Three gravitating masses, 2, 3 and 5

In the 3D continuum (ħ = 1), three particles with masses 2, 3 and 5 have
H = p₁²/4 + p₂²/6 + p₃²/10 − 6/r₁₂ − 10/r₁₃ − 15/r₂₃.
E is the bottom of the spectrum at zero total momentum.

Final and intermediate bounds are rounded outwards (lower ones down, upper ones up), with their coefficients rounded in the safe direction and the minima after the result to the nearest. Gaps come from the printed bounds.

1. Pairs. If the momentum k is conjugate to a separation r, then ak² − g/r is a hydrogen atom, so at least −g²/(4a). A sum of such terms is at least the sum of their minima. If each particle splits its kinetic energy equally among its pairs, they get a = 5/24, 0.175, 2/15, and E ≥ −(36/(5/24) + 100/0.175 + 225/(2/15))/4 ≥ −608.0.

2. Pairs at zero total momentum. Each of these momenta is conjugate to its pair's separation, and is squared using p₁ + p₂ + p₃ = 0:
k₁₂ = 3p₁/4 − p₂/4, k₁₂² = 3p₁²/4 + p₂²/4 − 3p₃²/16
k₁₃ = 0.8p₁ − p₃/5, k₁₃² = 0.8p₁² − 0.16p₂² + p₃²/5
k₂₃ = 2p₂/3 − p₃/3, k₂₃² = −2p₁²/9 + 2p₂²/3 + p₃²/3
The kinetic energy is at least 47k₁₂²/300 + 15k₁₃²/64 + 0.2475k₂₃², term by term:
p₁²: (3/4)(47/300) + 0.8·(15/64) − (2/9)·0.2475 = 1/4
p₂²: (1/4)(47/300) − 0.16·(15/64) + (2/3)·0.2475 = 1/6
p₃²: −(3/16)(47/300) + 0.2·(15/64) + (1/3)·0.2475 = 0.1
So E ≥ −(36/(47/300) + 100/(15/64) + 225/0.2475)/4 ≥ −391.4.

3. Local energy. The positive ψ = exp(−7.2r₁₂ − 100r₁₃/7 − 225r₂₃/8) cancels every 1/r, and by Barta's inequality E is at least the least value of
Hψ/ψ = −21.6 − 500/7 − 3375/16 − (360/7)·cos θ₁ − (135/2)·cos θ₂ − (1125/14)·cos θ₃,
where θᵢ is the triangle's angle at i. With unit vectors eᵢ along the opposite sides, taken round the triangle, Σ wᵢ cos θᵢ = w₁w₂w₃(Σ 1/wᵢ² − |Σ eᵢ/wᵢ|²)/2. Dropping the square leaves ((1125/14)·(135/2)/(360/7) + (1125/14)·(360/7)/(135/2) + (135/2)·(360/7)/(1125/14))/2 ≈ 104.95. So E ≥ −409.0.

4. A trial state. Any state's mean energy bounds E from above. Put r₁₂ = x + y, r₁₃ = x + z, r₂₃ = y + z, with volume r₁₂r₁₃r₂₃ dx dy dz. For the weight exp(−αx − βy − γz), let Π = αβγ. In units of 1/Π³, the overlap (the integral of 1) is 2(α + β + γ)(αβ + αγ + βγ) − 4Π, and the integral of 1/r₁₂ is 2α²β² + (α + β + γ)Π. By parts, ψ = e^(−F) has ⟨p²⟩ = ⟨∇²F⟩/2. Take ψ = exp(−r₁₂ − 3r₁₃/2 − 3r₂₃).
ψ² has (α, β, γ) = (5, 8, 9), Π = 360 and overlap 2·22·157 − 4·360 = 5468. 1/r₁₂ gives 2·40² + 7920 = 11120, 1/r₁₃ gives 2·45² + 7920 = 11970 and 1/r₂₃ gives 2·72² + 7920 = 18288.
Then p₁² gives 11120 + (3/2)·11970 = 29075, p₂² gives 11120 + 3·18288 = 65984 and p₃² gives (3/2)·11970 + 3·18288 = 72819. The kinetic energy is (1/4)·29075 + (1/6)·65984 + 0.1·72819 = 1532879/60 and the net attraction is 6·11120 + 10·11970 + 15·18288 = 460740.
Multiplying the exponents by λ gives ⟨H⟩ ≤ 4.6723λ² − 84.261λ. At λ ≈ 9.017, E ≤ −84.261²/(4·4.6723) ≤ −379.8.

Result: −391.4 ≤ E ≤ −379.8. Relative to the trial state's total binding, 379.8, the gaps are 60.1% (equal shares), 3.1% (tuned shares) and 7.7% (local energy). A large basis gives −380.4 (uncertified), 11 above the lower bound and 0.6 below the upper.

In the trial state at λ = 9.017, ⟨p₁²⟩ ≈ 432.33, ⟨p₂²⟩ ≈ 981.15 and ⟨p₃²⟩ ≈ 1082.8. The pair terms of step 2 then average:
12: (47/300)·366.51 − 6·18.337 ≈ −52.6, against the minimum −57.4
13: (15/64)·405.44 − 10·19.739 ≈ −102.4, against the minimum −106.7
23: 0.2475·918.96 − 15·30.158 ≈ −224.9, against the minimum −227.3